Josephson array at offset charge 1/3 on the chain: moment bootstrap

On the infinite chain, each site has a phase θ and an integer charge n = −i∂/∂θ. A site has 2 neighbours. With ν = n − 1/3 and θ_ij = θ_i − θ_j,
H = ½ Σ ν_i² − 0.1 Σ_⟨ij⟩ cos θ_ij.
Bound the ground-state energy per site, e.

Bounds and proved ranges are rounded outwards (lower ends down, upper ends up). Gaps come from the rounded bounds.

A first lower bound is an uncertainty relation. Let C + iS = 0.1 Σ_j exp i(θ − θ_j) around a site, so that C² + S² ≤ 0.04. For A = ν − i(0.9)S, A†A ≥ 0 reads ν² ≥ 0.9C − 0.81S². A site's energy is at least ½ν² − ½C ≥ 0.405C² − 0.05C − 0.0162, so e ≥ −0.018. Using instead ν² ≥ 1/9 and C ≤ 0.2 gives −2/45.

Trial states give the upper bounds 1/18 from mean-field theory, which has n = 0; 0.051821 from a product of clusters of 4 sites; 0.052654, 0.050573, 0.050573 and 0.050573 from matrix-product states of bond dimension 2, 4, 8 and 12.

The bootstrap works with the moments of a large periodic lattice's ground state, which stays a ground state when averaged over the space group, complex conjugation and the global phase. Let 1 be a neighbour of site 0, with a prime for another such neighbour, and average over the choices. Products are Weyl-ordered. Then
e = ½⟨ν²⟩ − 0.1⟨cos(θ₀ − θ₁)⟩.
Minimizing this under constraints that the ground state obeys gives a lower bound. For any operators O, the matrix ⟨O†O′⟩ is positive (positivity), and ⟨[H, O]⟩ = 0 (stationarity). As no O can lower the energy, the matrix G(O, O′) = ½⟨O†[H, O′] + O′†[H, O]⟩ is positive too (stability). For example,
⟨[H, ν₀ exp i(θ₀ − θ₁)]⟩ = −0.05 − 0.05⟨cos(θ₁ − θ₁′)⟩ − ⟨ν₀ν₁ cos(θ₀ − θ₁)⟩ + ⟨ν₀² cos(θ₀ − θ₁)⟩ + 0.05⟨cos(2θ₀ − 2θ₁)⟩ + 0.05⟨cos(2θ₀ − θ₁ − θ₁′)⟩ = 0
G(exp(iθ), exp(iθ)) = 1/2 + ⟨ν⟩
G(exp(−iθ), exp(−iθ)) = 1/2 − ⟨ν⟩
G(exp i(θ₀ − θ₁), exp i(θ₀ − θ₁)) = 1

The first rung is positivity for the operators 1, ν₀, and ν_j and exp ±iθ_0j for the 2 neighbours j of site 0. Later rungs add stationarity and stability, which grow with the moments in use, and these groups of operators (not counting any that the first rung has):
phases (15 operators): exp iθ within seven steps
far (24 operators): ν and exp iθ_ij on bonds with an end within four steps
two-step (6 operators): exp iθ_ik for two-step paths ijk that contain site 0
doubles (18 operators): exp 2iθ_ij on bonds with an end within two steps, and exp ±i(θ_ji + θ_jk) for paths ijk that contain site 0
kicks (76 operators): exp iθ_i times 1, ν_i, ν_j or exp iθ_ij, and adjoints, on the same bonds
currents (24 operators): ν_i exp ±iθ_ij there
integers: ⟨O†N(N − 1)O′⟩ is positive for phase factors O, as N = n₀ or n₀ + n_j is a whole number
Each dual certificate is checked in interval arithmetic. Its residual is controlled by a priori bounds from ⟨ν²⟩ ≤ 0.32, which holds because e is at most the energy of n = 0.

Each row keeps the earlier constraints. Where there was a choice, the first column shows the gap that each candidate would leave, and the best was taken. Gaps to 0.050573 are relative to the best trial state's gain over the state n = 0, which is 1/18 − 0.050573 ≈ 0.004983.
gap if added | added | moments | largest matrix | e ≥ | gap | seconds (other candidates excluded)
– | first rung | 10 | 8 | −0.013917 | 1294% | 0.009
phases 1294%, far 1253%, two-step 1231%, doubles 1169%, kicks 1125%, currents 1135%, integers 255%, stationarity 1294%, stability 1294% | integers | 30 | 8 | 0.037859 | 255% | 0.01
phases 239%, far 221%, two-step 158%, doubles 196%, kicks 18%, currents 24%, stationarity 209%, stability 255% | kicks | 154 | 38 | 0.049678 | 18% | 0.06
phases 18%, far 18%, two-step 14%, doubles 18%, currents 16%, stationarity 16%, stability 18% | two-step | 198 | 38 | 0.049860 | 14% | 0.07
phases 14%, far 14%, doubles 14%, currents 11%, stationarity 12%, stability 14% | currents | 240 | 38 | 0.050000 | 11% | 0.09
phases 11%, far 10%, doubles 7.7%, stationarity 5.3%, stability 11% | stationarity | 240 | 38 | 0.050309 | 5.3% | 0.1
phases 5.3%, far 4.5%, doubles 3.9%, stability 5.3% | doubles | 303 | 56 | 0.050381 | 3.9% | 0.1
phases 3.9%, far 3.0%, stability 3.9% | far | 481 | 80 | 0.050424 | 3.0% | 0.3
phases 3.0%, stability 3.0% | phases | 509 | 80 | 0.050424 | 3.0% | 0.3
– | stability | 678 | 80 | 0.050424 | 3.0% | 0.5
The last rung has 38 stationarity equations. Its gap is 1116% without integers, 10% without currents, 6.1% without stationarity, 5.2% without two-step, 4.5% without doubles, 3.9% without far, 3.5% without kicks and still 3.0% without stability or without phases.

Some optimal moments of the first and last rungs follow. They are uncertified, and quantities at an optimum use their unrounded values. Extremizing a moment on the last rung, with the energy held below the best trial state's, proves a range for it. A dash marks a first-rung moment that isn't in e.
moment | first rung | last rung | proved range
⟨ν⟩ | – | −0.3324 | −0.3336 to −0.3277
⟨ν²⟩ | 0.0243 | 0.1218 | 0.1205 to 0.1236
⟨cos(θ₀ − θ₁)⟩ | 0.261 | 0.105 | 0.097 to 0.113
⟨ν₀ν₁⟩ | – | 0.1054 | 0.1027 to 0.1064
⟨cos(2θ₀ − 2θ₁)⟩ | – | 0.0003 | −0.003 to 0.010
The bounds leave open whether the mean charge ⟨n⟩ = ⟨ν⟩ + 1/3 is exactly 0. In all, 0.050424 ≤ e ≤ 0.050573. Fitted to the last rung's moments, the operator A ≈ ν₀ + 0.33 − 0.1i Σ_j sin θ_0j + 0.0038i Σ_j sin 2θ_0j has ⟨A†A⟩ = 0.00055 before rounding, against 0.12 for its first term alone, so its square is a nearly tight constraint.

With integers, kicks, two-step, currents and stationarity added, at other Josephson couplings:
factor | e ≥ | trial state's e | ⟨ν⟩
1/4 | 0.0552420 | 0.0552432 | −0.33334 to −0.33332
1/2 | 0.054290 | 0.054307 | −0.33338 to −0.33306
2 | 0.0254 | 0.0340 | −0.34 to 0.04
4 | −0.073 | −0.051 | −0.29 to 0.19